A lower bound from overlapping impurity models for 1,8-diphenyloctatetraene in the Hubbard model

The molecule is C₂₀H₁₈, with the SMILES C(C=CC=Cc1ccccc1)=CC=Cc1ccccc1. Its 20 carbons, numbered in that order, have one π orbital each, and the 21 bonds are 1–2–…–11, 12–13–…–20, 1–12, 6–11 and 15–20. The Hamiltonian is H = −t Σ hᵢⱼ + U Σ nᵢ↑nᵢ↓, where hᵢⱼ = Σσ (c†ᵢσ cⱼσ + h.c.) hops along a bond. Here t = 1 and U = 1, so energies are in units of t.

We bound E₀, the lowest energy of this finite lattice model with 20 π electrons, by writing H as small impurity models plus free electrons.

Bounds are rounded outwards (lower ones down, upper ones up). Gaps and their percentages come from the printed numbers.

The Hückel levels are ±2.164, ±2.152, ±1.857, ±1.600, ±1.356, ±1.105, ±1 (twice), ±0.741 and ±0.260, so 20 free electrons close a shell below a gap of 0.520. The best determinant found gives −21.471 and a matrix-product state of bond dimension 320 gives E₀ ≤ −21.817. The difference, 0.346, serves as the correlation energy.

Let P be the spin-summed density matrix of free electrons at a temperature τ. For τ = 0.3, the best of seven tried for single atoms, the chemical potential is 0.00 and the occupations, each rounded from its full value, are over 1.99 (×3), 1.99, 1.98, 1.95, 1.93 (×2), 1.84, 1.41, 0.59, 0.16, 0.07 (×2), 0.05, 0.02, 0.01 and under 0.01 (×3). In P, atom i is tied to just one other orbital, its bath fᵢ ∝ Σ Pᵢⱼcⱼ over j ≠ i. Since n↑n↓ = 0.5(n − 1)² + 0.5(n − 1), we take from H, for each atom, the two-orbital piece 0.5(nᵢ − 1)² − vΣσ(c†ᵢσfᵢσ + h.c.), with fᵢ normalized. What remains has no interaction, and the lowest energies of all the parts add up to a lower bound, although the fᵢ overlap. A piece's lowest energy is 0.25 − √(0.0625 + 4v²). Below, fᵢ is row i of 100P, rounded and without its smallest entries, for the first of the equivalent atoms; v is tuned; and the slack is the piece's mean in the symmetry-averaged trial state less its bound.

atoms | fᵢ ∝ | v | energy ≥ | slack
1, 2 | 62c₁₂ + 61c₂ − 17c₁₄ − 14c₄ + 5c₁₆ + 5c₂₀ + 4c₆ − 3c₁₈ | 0.33 | −0.4558 | 0.038
3, 12 | 62c₂ + 59c₄ − 16c₁₂ − 11c₆ + 6c₁₄ + 3c₈ + 3c₁₀ | 0.28 | −0.3633 | 0.050
4, 13 | 65c₅ + 59c₃ − 14c₁ − 13c₇ − 13c₁₁ + 9c₉ + 5c₁₃ | 0.39 | −0.5691 | 0.026
5, 14 | 65c₄ + 50c₆ − 17c₂ − 7c₈ − 7c₁₀ + 6c₁₂ − 3c₁₄ | 0.22 | −0.2561 | 0.055
6, 15 | 56c₇ + 56c₁₁ + 50c₅ − 23c₉ − 11c₃ + 4c₁ | 0.53 | −0.8391 | 0.019
7, 11, 16, 20 | 66c₈ + 56c₆ − 27c₁₀ − 13c₄ + 5c₂ | 0.33 | −0.4558 | 0.031
8, 10, 17, 19 | 66c₇ + 63c₉ − 27c₁₁ − 7c₅ + 3c₃ | 0.68 | −1.1328 | 0.009
9, 18 | 63c₈ + 63c₁₀ − 23c₆ + 9c₄ − 3c₂ | 0.28 | −0.3633 | 0.036

The 20 pieces add up to at least −12.0478. H's one-body matrix less theirs has eigenvalues e = ±1.291, ±1.250, ±1.072, ±0.787, ±0.506, ±0.271, ±0.067, ±0.003 (twice) and ±0.001, and the remainder is Σ e(n − 1) over those orbitals. With 20 electrons Σ e(n − 1) is at least −10.502, so E₀ ≥ −10.502 − 12.0478 = −22.5498. The 20 pieces' slacks add up to 0.608, which is 83% of the 0.7328 between this and the upper bound. The pieces take so much hopping that the gap at the Fermi level shrinks from 0.520 to almost nothing in the remainder.

With P unrounded, τ sets how far the baths reach. A piece can also be a bond with its baths (orthogonalized to it and each other), any one-body terms and tuned shares of U. Each bound is found and verified in about 0.1 s for atoms and 0.7 s for bonds, and gaps are shares of the correlation energy.

τ | neighbours' share of Σ Pᵢⱼ², i ≠ j | E₀ ≥ from 20 atoms | gap | E₀ ≥ from 21 bonds | gap
0.1 | 86% | −22.912 | 316% | −22.061 | 71%
0.2 | 89% | −22.640 | 238% | −22.130 | 90%
0.3 | 92% | −22.549 | 212% | −22.134 | 92%
0.5 | 96% | −22.684 | 251% | −22.144 | 95%
0.7 | 98% | −22.912 | 316% | −22.196 | 110%
1 | 99% | −23.132 | 380% | −22.264 | 129%
2 | 99.9% | −23.367 | 448% | −22.341 | 151%

At τ = 0.1, the 24 connected triples with their baths (up to six orbitals, 30 s) give E₀ ≥ −21.868, a gap of 15%. Without baths, the bounds and gaps are −26.472 (1345%) for atoms, −25.174 (970%) for bonds, −23.492 (484%) for triples and −22.366 (159%) for connected sets of four. At best, −21.868 ≤ E₀ ≤ −21.817. At other U, the best of those temperatures give:

U | best determinant | E₀ ≤ | τ | E₀ ≥ from atoms | gap | τ | E₀ ≥ from bonds | gap
0.5 | −23.971 | −24.057 | 0.2 | −24.333 | 321% | 0.1 | −24.130 | 85%
2 | −16.524 | −17.873 | 0.5 | −19.552 | 124% | 0.7 | −18.470 | 44%
4 | −9.809 | −12.179 | 1 | −15.045 | 121% | 1 | −13.033 | 36%
8 | −5.158 | −6.871 | 2 | −9.588 | 159% | 2 | −7.597 | 42%